Density-matrix bounds for fluorine azide (FNNN) as N1–N2–N3 bends, (8e, 8o)

The model geometry is planar Cs, with these bond lengths in Å: N1–F 1.35; N1–N2 1.24; N2–N3 1.13. Angles: N1–N2–N3 180°, F–N1–N2 113°. From there the angle N1–N2–N3 is set to θ = 90°, 105°, 120°, 135°, 150°, 165° and 180°, the two arms turning rigidly in the molecular plane, so that the dihedral F–N1–N2–N3 is 180°. At each point H is the Coulomb Hamiltonian of 8 electrons in the 8 natural orbitals of a ¹A′ CASSCF/def2-SVP solution, with 11 inner orbitals (9 a′, 2 a″) kept full. This finite model is defined by its integrals in double precision, and its lower bounds say nothing about the continuum.

Orbitals at 165° (Cs labels; main atomic weights):
1 (a′): σ(N1–N2); N2 2s 42%, N1 2p 39%
2 (a′): σ(N2–N3); N3 2p 44%, N2 2p 40%
3 (a″): π(N2–N3); N3 2p 61%, N2 2p 31%
4 (a′): in-plane π(N2–N3); N2 2p 53%, N3 2p 43%
5 (a′): in-plane π*(N2–N3); N3 2p 55%, N2 2p 38%
6 (a″): π*(N–N); N2 2p 42%, N3 2p 37%
7 (a′): σ*(N2–N3); N2 2s 40%, N3 2p 28%
8 (a′): σ*(N–N); N2 2p 35%, N1 2p 30%, N1 2s 15%

E(θ) is H's lowest singlet eigenvalue, in millihartree (mEh) from −262.376 hartree. The correlation energy will mean its depth below the restricted Hartree–Fock solution of H that is reached from Φ, the closed-shell determinant of these orbitals with most weight in that state. How do the lower bounds hold up along this path, and do MP2 or coupled cluster fall below them?

Energy bounds are rounded outwards (lower ones down, upper ones up), and MP2, CCSD and CCSD(T) energies towards E. The bounds' gaps, and the percentages that follow, come from the printed numbers.

⟨H⟩ is linear in the one- and two-electron density matrices (the moments), so its minimum under conditions that every state obeys is a lower bound, here certified in interval arithmetic. The minimizing moments are called the optimum. With annihilators a, occupations n = a†a and their total N, ⟨B†B⟩ ≥ 0 for any linear combination B of monomials aa (D), a†a† (Q) or a†a (G). For aaa (T1) or a†aa (T2), the three-electron terms cancel in ⟨B†B + BB†⟩ ≥ 0. The moments are spin-invariant, and obey the sum rules ⟨X(N − 8)⟩ = ⟨XS_z⟩ = 0 for X = 1 or a†a.

Full CI gives the trial state Ψ (¹A′), which is numerically exact, so the gaps below are the lower bounds' own slack.
θ | natural occupations | weight of Φ | correlation energy | E ≤
90° | 1.99 1.98 1.96 1.96 0.05 0.04 0.02 0.01 | 0.94 | 127 | 32.945
105° | 1.99 1.98 1.95 1.93 0.07 0.05 0.02 0.01 | 0.93 | 144 | −40.091
120° | 1.99 1.98 1.94 1.93 0.08 0.06 0.02 0.01 | 0.92 | 152 | −95.637
135° | 1.99 1.98 1.94 1.93 0.07 0.06 0.02 0.01 | 0.92 | 155 | −130.218
150° | 1.99 1.98 1.94 1.93 0.07 0.06 0.02 0.01 | 0.92 | 155 | −148.976
165° | 1.99 1.98 1.94 1.94 0.07 0.06 0.02 0.01 | 0.93 | 155 | −156.524
180° | 1.99 1.98 1.94 1.93 0.07 0.06 0.02 0.01 | 0.93 | 155 | −155.828

Lower bounds, with each gap as a share of the correlation energy:
θ | DQ | DQG | DQG+T1 | DQG+T1+T2
90° | −802 (657%) | 16.50 (13%) | 27.59 (4.2%) | 32.369 (0.45%)
105° | −890 (590%) | −57.88 (12%) | −46.77 (4.6%) | −40.948 (0.60%)
120° | −925 (546%) | −112.97 (11%) | −102.36 (4.4%) | −96.603 (0.64%)
135° | −946 (526%) | −146.62 (11%) | −136.65 (4.1%) | −131.206 (0.64%)
150° | −957 (521%) | −164.52 (10%) | −155.15 (4.0%) | −149.953 (0.63%)
165° | −960 (518%) | −171.56 (9.7%) | −162.58 (3.9%) | −157.487 (0.62%)
180° | −956 (516%) | −170.82 (9.7%) | −161.89 (3.9%) | −156.782 (0.62%)
mean seconds | 0.1 | 0.2 | 0.6 | 4.4

Next is the DQG optimum, uncertified. An eigenvalue is the least value of a condition's mean square over B with coefficients of norm 1 (– if above −10⁻⁵).
θ | DQG gap | largest difference from Ψ's occupations | T1 eigenvalue | T2 eigenvalue | gap closed by T1
90° | 16.445 | 0.0090 | −0.0082 | −0.011 | 67%
105° | 17.789 | 0.013 | −0.0088 | −0.012 | 62%
120° | 17.333 | 0.014 | −0.0083 | −0.011 | 61%
135° | 16.402 | 0.013 | −0.0076 | −0.0099 | 61%
150° | 15.544 | 0.011 | −0.0071 | −0.0090 | 60%
165° | 15.036 | 0.0099 | −0.0067 | −0.0085 | 60%
180° | 14.992 | 0.010 | −0.0065 | −0.0086 | 60%

At 90°, Ψ has the leading weights |22220000⟩ 0.943, |22111100⟩ 0.013, |22202000⟩ 0.0093 (digits are occupations of that point's natural orbitals, in order). The DQG optimum violates T2, for example on orbitals 2 [σ(N2–N3)], 3 [in-plane π(N2–N3)], 6 [in-plane π*(N2–N3)] and 7 [σ*(N2–N3)]. Take B₁ = a†₂↓a₃↑a₂↑ and B₂ = a†₆↓a₇↑a₂↑ (braces are anticommutators).
rounded mean of | Ψ | DQG
{B₁†, B₁} = n₂↑(1−n₂↓)n₃↑ + (1−n₂↑)n₂↓(1−n₃↑) = n₂↓ − n₂↑n₂↓ + n₂↑n₃↑ − n₂↓n₃↑ | 0.0066 | 0.0051
{B₂†, B₂} = n₂↑(1−n₆↓)n₇↑ + (1−n₂↑)n₆↓(1−n₇↑) | 0.0021 | 0.0002
{B₁†, B₂} = [n₂↑ + (1−n₂↑)]a†₃↑a†₆↓a₇↑a₂↓ = a†₃↑a†₆↓a₇↑a₂↓ | −0.0011 | −0.0039
In the last column the cross term's size exceeds the Cauchy–Schwarz limit √(0.0051×0.0002) = 0.0010. For B = B₁ + B₂, ⟨B†B + BB†⟩ = 0.0051 + 0.0002 − 2×0.0039 = −0.0025, against 0.0065 in Ψ. Alone, this 2×2 block, the better of two tried, gives E ≥ 16.60, closing 0.6% of the gap.

At 105°, where the DQG gap is largest in mEh, Ψ has the leading weights |22220000⟩ 0.925, |22111100⟩ 0.018, |22202000⟩ 0.018. The DQG optimum violates T2, for example on orbitals 3 [π(N2–N3)], 4 [in-plane π(N2–N3)] and 6 [π*(N–N)]. Take B₁ = a†₄↓a₄↑a₃↑ and B₂ = a†₆↓a₆↑a₃↑.
rounded mean of | Ψ | DQG
{B₁†, B₁} = n₃↑n₄↑(1−n₄↓) + (1−n₃↑)(1−n₄↑)n₄↓ = n₄↓ + n₃↑n₄↑ − n₃↑n₄↓ − n₄↑n₄↓ | 0.0082 | 0.0046
{B₂†, B₂} = n₃↑n₆↑(1−n₆↓) + (1−n₃↑)(1−n₆↑)n₆↓ | 0.0029 | 0.0018
{B₁†, B₂} = [n₃↑ + (1−n₃↑)]a†₄↑a†₆↓a₆↑a₄↓ = a†₄↑a†₆↓a₆↑a₄↓ | 0.0029 | 0.0055
In the last column the cross term's size exceeds the Cauchy–Schwarz limit √(0.0046×0.0018) = 0.0029. For B = B₁ − B₂, ⟨B†B + BB†⟩ = 0.0046 + 0.0018 − 2×0.0055 = −0.0046, against 0.0053 in Ψ. Alone, this 2×2 block gives E ≥ −57.80, closing 0.4% of the gap.

That optimum also violates T1, for example on orbitals 3 [π(N2–N3)], 4 [in-plane π(N2–N3)] and 6 [π*(N–N)]. Take B₁ = a₆↓a₄↑a₃↑ and B₂ = a₆↑a₄↓a₃↑.
rounded mean of | Ψ | DQG
{B₁†, B₁} = n₃↑n₄↑n₆↓ + (1−n₃↑)(1−n₄↑)(1−n₆↓) = 1 − n₃↑ − n₄↑ − n₆↓ + n₃↑n₄↑ + n₃↑n₆↓ + n₄↑n₆↓ | 0.0081 | 0.0055
{B₂†, B₂} = n₃↑n₄↓n₆↑ + (1−n₃↑)(1−n₄↓)(1−n₆↑) | 0.0029 | 0.0023
{B₁†, B₂} = [n₃↑ + (1−n₃↑)]a†₄↑a†₆↓a₆↑a₄↓ = a†₄↑a†₆↓a₆↑a₄↓ | 0.0029 | 0.0055
In the last column the cross term's size exceeds the Cauchy–Schwarz limit √(0.0055×0.0023) = 0.0036. For B = B₁ − B₂, ⟨B†B + BB†⟩ = 0.0055 + 0.0023 − 2×0.0055 = −0.0032, against 0.0052 in Ψ. Alone, this 2×2 block gives E ≥ −57.85, closing 0.2% of the gap.

At 165°, Ψ has the leading weights |22220000⟩ 0.925, |22111100⟩ 0.018, |22202000⟩ 0.016. The DQG optimum violates T1, for example on orbitals 1 [σ(N1–N2)], 2 [σ(N2–N3)], 5 [in-plane π*(N2–N3)], 7 [σ*(N2–N3)] and 8 [σ*(N–N)]. Take B₁ = a₇↑a₅↑a₂↑ and B₂ = a₈↑a₅↑a₁↑.
rounded mean of | Ψ | DQG
{B₁†, B₁} = n₂↑n₅↑n₇↑ + (1−n₂↑)(1−n₅↑)(1−n₇↑) = 1 − n₂↑ − n₅↑ − n₇↑ + n₂↑n₅↑ + n₂↑n₇↑ + n₅↑n₇↑ | 0.0025 | 0.0023
{B₂†, B₂} = n₁↑n₅↑n₈↑ + (1−n₁↑)(1−n₅↑)(1−n₈↑) | 0.0028 | 0.0000
{B₁†, B₂} = [n₅↑ + (1−n₅↑)]a†₂↑a†₇↑a₈↑a₁↑ = a†₂↑a†₇↑a₈↑a₁↑ | 0.0020 | 0.0024
In the last column B₂ has a mean square of about zero, which by Cauchy–Schwarz leaves no room for such a cross term. For B = B₁ − B₂, ⟨B†B + BB†⟩ = 0.0023 + 0.0000 − 2×0.0024 = −0.0025, against 0.0013 in Ψ. Alone, this 2×2 block gives E ≥ −171.35, closing 1.4% of the gap.

That optimum also violates T2, for example on orbitals 1 [σ(N1–N2)], 4 [in-plane π(N2–N3)] and 8 [σ*(N–N)]. Take B₁ = a†₁↓a₈↓a₄↑ and B₂ = a†₄↓a₈↓a₁↑.
rounded mean of | Ψ | DQG
{B₁†, B₁} = (1−n₁↓)n₄↑n₈↓ + n₁↓(1−n₄↑)(1−n₈↓) = n₁↓ − n₁↓n₄↑ − n₁↓n₈↓ + n₄↑n₈↓ | 0.0336 | 0.0340
{B₂†, B₂} = n₁↑(1−n₄↓)n₈↓ + (1−n₁↑)n₄↓(1−n₈↓) | 0.0029 | −0.0001
{B₁†, B₂} = −[n₈↓ + (1−n₈↓)]a†₄↑a†₄↓a₁↓a₁↑ = −a†₄↑a†₄↓a₁↓a₁↑ | −0.0033 | −0.0066
The last column's −0.0001 for B₂ is already impossible, and the cross term makes it worse. For B = B₁ + 4B₂, ⟨B†B + BB†⟩ = 0.0340 − 16×0.0001 − 8×0.0066 = −0.0204, against 0.0536 in Ψ. Alone, this 2×2 block gives E ≥ −171.52, closing 0.3% of the gap.

MP2, CCSD (iterated from the CISD amplitudes) and CCSD(T) are floating-point values for the same H, on the restricted Hartree–Fock solution that Φ relaxes to.
θ | HOMO–LUMO gap (hartree) | MP2 | CCSD | CCSD(T)
90° | 0.90 | 47.4 | 35.2 | 33.68
105° | 0.76 | −21.6 | −36.7 | −39.00
120° | 0.74 | −80.6 | −92.5 | −94.29
135° | 0.75 | −119.2 | −127.5 | −128.72
150° | 0.78 | −140.3 | −146.6 | −147.42
165° | 0.81 | −148.8 | −154.3 | −154.97
180° | 0.82 | −147.8 | −153.7 | −154.29
All the values shown lie above the upper bounds, and so above E.

One point's lower bound and another's upper bound enclose E(180°) − E(165°), which the trial energies put at 0.696.
conditions | at least | at most | width over that
DQG | −170.82 − (−156.524) = −14.296 | −155.828 − (−171.56) = 15.732 | 4314%
DQG+T1 | −161.89 − (−156.524) = −5.366 | −155.828 − (−162.58) = 6.752 | 1741%
DQG+T1+T2 | −156.782 − (−156.524) = −0.258 | −155.828 − (−157.487) = 1.659 | 275%
Even the last rung cannot show that 165° is lower than 180°.